Weighted cluster bounds for the Kondo–Heisenberg model on a chain with triangles, four-rings and three sites per cell at n = 1

Spin-½ electrons move on an infinite one-dimensional lattice with sites A, B and C in each cell. Each site i also has a localized spin ½, labelled i′. Each cell's bonds, with the far end's cell offset in brackets, are of four types:
  α: A–B
  β: A–C, B–C
  γ: A–B(1)
  δ: C–C(1)
Coordination numbers are 3 for A and B, and 4 for C.

  H = Σ_bonds [−t T_ij + J′ S_i′·S_j′] + Σ_sites J_K S_i·S_i′,

with T_ij = Σ_σ (c†_iσ c_jσ + h.c.), n_i = n_i↑ + n_i↓ and S_i the spin at i. Here t = 1, J′ = 2 and J_K = 1. There is n = 1 electron per site, and e is the ground-state energy per site. How well do clusters of 2 to 5 sites bound e from below?

Bounds are rounded outwards (lower ones down, upper ones up), and levels are rounded down unless marked “about”. Unless stated otherwise, gaps and percentages come from the printed numbers.

Single bonds. Sharing each site's terms equally among its bonds writes H as a sum of two-site operators h.
  α, 1 per cell (1 = A, 2 = B): h = −T_12 + 2 S_1′·S_2′ + (1/3)(S_1·S_1′ + S_2·S_2′). With N = 0 to 4 electrons the lowest levels are −1.5, −7/12 − (1/6)√133 ≥ −2.5055, −3.5114, −7/12 − (1/6)√133 ≥ −2.5055 and −1.5.
  β, 2 per cell (1 = A, 2 = C): h = −T_12 + 2 S_1′·S_2′ + (1/3) S_1·S_1′ + 0.25 S_2·S_2′. The levels are −1.5, −2.5044, −3.5087, −2.5044 and −1.5.
  γ, 1 per cell (1 = A, 2 = B): the same h as α.
  δ, 1 per cell (1 = C, 2 = C): h = −T_12 + 2 S_1′·S_2′ + 0.25(S_1·S_1′ + S_2·S_2′). The levels are −1.5, −0.5625 − 0.125√241 ≥ −2.5031, −3.5063, −0.5625 − 0.125√241 ≥ −2.5031 and −1.5.
The minima add, so e ≥ [−3.5114 + 2 × (−3.5087) − 3.5114 − 3.5063]/3 ≥ −5.8489.

Upper bounds come from trial states. Uncorrelated sites, filled at random so as to minimize just the on-site terms, have energy −0.75. A Fermi sea among frozen local spins (hardly any net spin) gives e ≤ −2.1241. Matrix-product states of bond dimension 16, 40 and 100 give e ≤ −2.3173, −2.4143 and −2.4959. A gap is the distance from a lower bound to −2.4959, relative to the energy −0.75 + 2.4959 = 1.7459 gained over the uncorrelated sites.

Anderson's clusters. Averaging a ground state over the lattice's symmetries keeps its energy and gives equivalent terms equal means. The equivalent sites are A ~ B. So if a cluster operator h has the same total coefficient, for each type of term, as one cell of H − μ Σ n_i, then 3e − 3μ = ⟨h⟩, which is at least the lowest level λ of h over all sectors of particle number and Sᶻ. Each bound has its own best μ, and a cluster's means refer to a mixture of the lowest states of h with the right density. Several clusters (I, II, …) may share h, and then their λ add. In equal sharing, each of them counts once for every symmetric copy that it has per cell. The table gives the lower bound on e when each total is shared equally, and when the shares are optimized. Sites are named by position, so B1 is site B of cell 1.
row | sites | shape | bonds | largest sector | equal weights | optimized | gap | seconds
(a) | A0 B0 C0; A0 C0 B1; A0 C0 C1 | triangle; path; path | 1α 2β; 1β 1γ; 1β 1δ | 56 | −4.1701 | −3.7594 | 72% | 0.3
(b) | A0 B0 C0; A0 B0 B1; A0 C0 C1 | triangle; path; path | 1α 2β; 1α 1γ; 1β 1δ | 56 | −3.9773 | −3.6322 | 65% | 0.3
(c) | A0 B0 C0 B1; A0 C0 B1 C1 | triangle, one dangling site; 4-ring | 1α 2β 1γ; 2β 1γ 1δ | 346 | −3.5505 | −3.1370 | 37% | 0.8
(d) | A0 B0 C0 B1; A0 B0 C0 C1 | triangle, one dangling site; triangle, one dangling site | 1α 2β 1γ; 1α 2β 1δ | 346 | −3.7441 | −3.1762 | 39% | 1
(e) | A0 B0 C0 B1 C1 | triangle, 4-ring | 1α 3β 1γ 1δ | 2252 | −3.1339 | −3.0245 | 30% | 4

Number the sites as listed, from 1. Row (c) has bonds α 12, β 13 23, γ 14 in I and β 12 34, γ 13, δ 24 in II. In its certificate, at μ = 0.22, h is the sum over rows of the coefficient times the average of the operators.
operators | equal share | mean at equal shares (uncertified) | optimized coefficient, rounded
T_ij on β bonds, total −2:
  I: T_13 | 1/3 | 0.82 | −0.54
  I: T_23 | 1/3 | 1.46 | −0.2
  II: T_12, T_34 | 1/3 | 0.01 | −1.26
T_ij on γ bonds, total −1:
  I: T_14 | 2/3 | 1.34 | −0.61
  II: T_13 | 1/3 | 1.95 | −0.39
S_i·S_i′ on A and B, total 2:
  I: S_1·S_1′ | 1/4 | −0.05 | 2
  I: S_2·S_2′ | 1/4 | −0.07 | 0
  I: S_4·S_4′ | 1/4 | −0.08 | 0.08
  II: S_1·S_1′, S_3·S_3′ | 1/4 | −0.10 | −0.08
S_i·S_i′ on C, total 1:
  I: S_3·S_3′ | 1/2 | −0.12 | 0
  II: S_2·S_2′, S_4·S_4′ | 1/2 | −0.03 | 1
S_i′·S_j′ on β bonds, total 4:
  I: S_1′·S_3′ | 1/3 | 0.17 | 2.07
  I: S_2′·S_3′ | 1/3 | −0.64 | 0.99
  II: S_1′·S_2′, S_3′·S_4′ | 1/3 | −0.25 | 0.94
S_i′·S_j′ on γ bonds, total 2:
  I: S_1′·S_4′ | 2/3 | −0.66 | 2.08
  II: S_1′·S_3′ | 1/3 | −0.66 | −0.08
n_i on A and B, total −0.44:
  I: n_1 | 1/4 | 0.88 | −0.25
  I: n_2 | 1/4 | 0.81 | −0.37
  I: n_4 | 1/4 | 1.53 | 0.15
  II: n_1, n_3 | 1/4 | 1.00 | 0.03
n_i on C, total −0.22:
  I: n_3 | 1/2 | 0.78 | −0.11
  II: n_2, n_4 | 1/2 | 1.00 | −0.11
The terms that leave no choice add −T_12 + 2 S_1′·S_2′ on I; −T_24 + 2 S_2′·S_4′ on II.
With 0, 1, 2, … electrons the lowest levels are about −2.32, −4.15, −5.620, −5.626, −5.632, −5.633, −5.635, −4.75, −3.48 on I; −1.55, −2.99, −4.427, −4.441, −4.450, −4.450, −4.445, −3.08, −1.71 on II. The proved minima give e ≥ [−5.6347 − 4.4503 + 0.22 × 3]/3 ≥ −3.1417. A separate certificate, not shown, has less rounded coefficients, and its own minima over all particle numbers give −3.1370. Equal weights let ⟨T_23⟩ in I exceed ⟨T_12⟩ in II by 1.45, and the optimum brings both to about 0.62.

Reweighting (c) gains 0.4135, or 39% of its gap at equal weights. By the unrounded bounds of separate runs, reweighting only T_ij gives 47% of that gain, only S_i·S_i′ with S_i′·S_j′ gives 32% and only n_i gives 18%. Reweighting all but T_ij gives 56%, all but S_i·S_i′ with S_i′·S_j′ gives 51% and all but n_i gives 92%.

The gap 0.6411 of (c) splits among the terms of H by the difference of their uncertified means:
term | coefficient per site | mean in the bound | in the best trial state | part of the gap
T_ij on α bonds | −1/3 | 1.467 | 1.240 | 0.076
T_ij on β bonds | −2/3 | 0.620 | 0.707 | −0.058
T_ij on γ bonds | −1/3 | 1.055 | 0.879 | 0.059
T_ij on δ bonds | −1/3 | 1.579 | 0.843 | 0.245
S_i·S_i′ on A and B | 2/3 | −0.108 | −0.061 | 0.031
S_i·S_i′ on C | 1/3 | −0.071 | −0.068 | 0.001
S_i′·S_j′ on α bonds | 2/3 | −0.192 | −0.042 | 0.100
S_i′·S_j′ on β bonds | 4/3 | −0.231 | −0.233 | −0.003
S_i′·S_j′ on γ bonds | 2/3 | −0.559 | −0.618 | −0.039
S_i′·S_j′ on δ bonds | 2/3 | −0.678 | −0.335 | 0.229

Result: −3.0245 ≤ e ≤ −2.4959, a gap of 30%. The lower bound comes from row (e), by a separate certificate that is not shown. The best mean-field energy found, −2.1241, is too high by 0.3718 to 0.9004.